Relaxation rate of a birth–death process with cooperative self-activation

A count n = 0, 1, 2, … rises by one at rate b(n) = 8 + n²/(n² + 36) (inflow + cooperative self-activation) and falls by one at rate d(n) = 0.5n + 0.02n(n − 1)(n − 2) (decay + three-body loss). Bound the generator's gap Δ, with no cut-off on n.

Bounds are rounded outwards (lower ones down, upper ones up), and the constant B in Hardy's inequality is rounded up. Percentages come from the printed bounds.

For any observable f, the differences f(n+1) − f(n) decay under a tridiagonal matrix whose row n is −d(n), a(n) = b(n) + d(n+1), −b(n+1). Constants drop out, so its lowest level is Δ. A positive trial vector with successive ratios v(n) gives Chen's Barta-type bound Δ ≥ inf κ(n), κ = a(n) − d(n)/v(n−1) − b(n+1)v(n).
With v = 1, κ = (3n⁶ + 3n⁵ + 238n⁴ + 47n³ + 5605n² − 5796n + 31500)/[50(n² + 36)(n² + 2n + 37)], and runs 35/74, 79/185, 0.52, 0.752, 1.12, 1.61, …. Its least value is at n = 1, so Δ ≥ 79/185.

From π(n+1)/π(n) = b(n)/d(n+1), the equilibrium π runs 0.000028, 0.00044, 0.0035, 0.0177, 0.0585, 0.1314, 0.2046, 0.2259, 0.1807, 0.1071, 0.0480, 0.0166, 0.0045, …, with median 7. Hardy's inequality gives Δ ≥ 1/(4B), where B is the largest product of a tail's probability and the resistance Σ1/(πb) between it and the median. From the unrounded π, the largest on each side are 0.212 × 1.48 for n ≤ 5 and 0.177 × 1.16 for n ≥ 9. So Δ ≥ 1/(4 × 0.314) ≥ 0.796.

To force κ ≥ x, take p(n) = b(n+1)v(n) from the pivots p(n) = a(n) − x − b(n)d(n)/p(n−1). Long values of b, d and a are shown to five digits, but used unrounded:
n | b | d | a | p at x = 2.44, rounded down | at 2.45, up
0 | 8 | 0 | 8.5 | 6.06 | 6.05
1 | 297/37 | 0.5 | 334/37 | 5.924 | 5.914
2 | 8.1 | 1 | 9.72 | 5.912 | 5.901
3 | 8.2 | 1.62 | 10.68 | 5.993 | 5.979
4 | 108/13 | 2.48 | 1561/130 | 6.129 | 6.112
5 | 513/61 | 3.7 | 4212/305 | 6.292 | 6.269
6 | 8.5 | 5.4 | 16.2 | 6.465 | 6.429
7 | 729/85 | 7.7 | 8201/425 | 6.641 | 6.575
8 | 8.64 | 10.72 | 23.22 | 6.833 | 6.684
9 | 113/13 | 14.58 | 1826/65 | 7.104 | 6.682
10 | 297/34 | 19.4 | 2893/85 | 7.74 | 6.224
11 | 1377/157 | 25.3 | 41.171 | 10.06 | 3.069
12 | 8.8 | 32.4 | 49.62 | – | −45.73
As p(11) ≥ b(12), continue with v = 1. Then κ(12 + j) − 2.44 ≥ (3j⁶ + 219j⁵ + 6776j⁴ + 113371j³ + 1074791j² + 5412900j + 10988100)/[50(j² + 26j + 205)(j² + 24j + 180)] ≥ 0, so Δ ≥ 2.44. The pivot −45.73 shows that a finite block has a level at or below 2.45, so Δ ≤ 2.45.

The same two tests, with x optimized:
pivots kept | tail v | Δ ≥ | Δ ≤ | width over the best upper bound | seconds
2 | 1 | 0.429 | 6.75 | 259% | 0.3
5 | 1 | 1.00 | 4.20 | 131% | 0.2
7 | 1 | 1.74 | 3.24 | 61% | 0.3
9 | 1 | 2.29 | 2.67 | 16% | 0.3
11 | 1 | 2.433 | 2.474 | 1.7% | 0.2
14 | 1 | 2.44497 | 2.44525 | 0.011% | 0.3
16 | 1 | 2.44502 | 2.44504 | <0.001% | 0.3

So 2.44502 ≤ Δ ≤ 2.44504, a width of under 0.001% of the upper bound. Hardy reaches 33% of that bound, and v = 1 reaches 17%. The test function n has ⟨b⟩/Var n ≈ 8.55/3.10, about 1.13 times that bound (uncertified).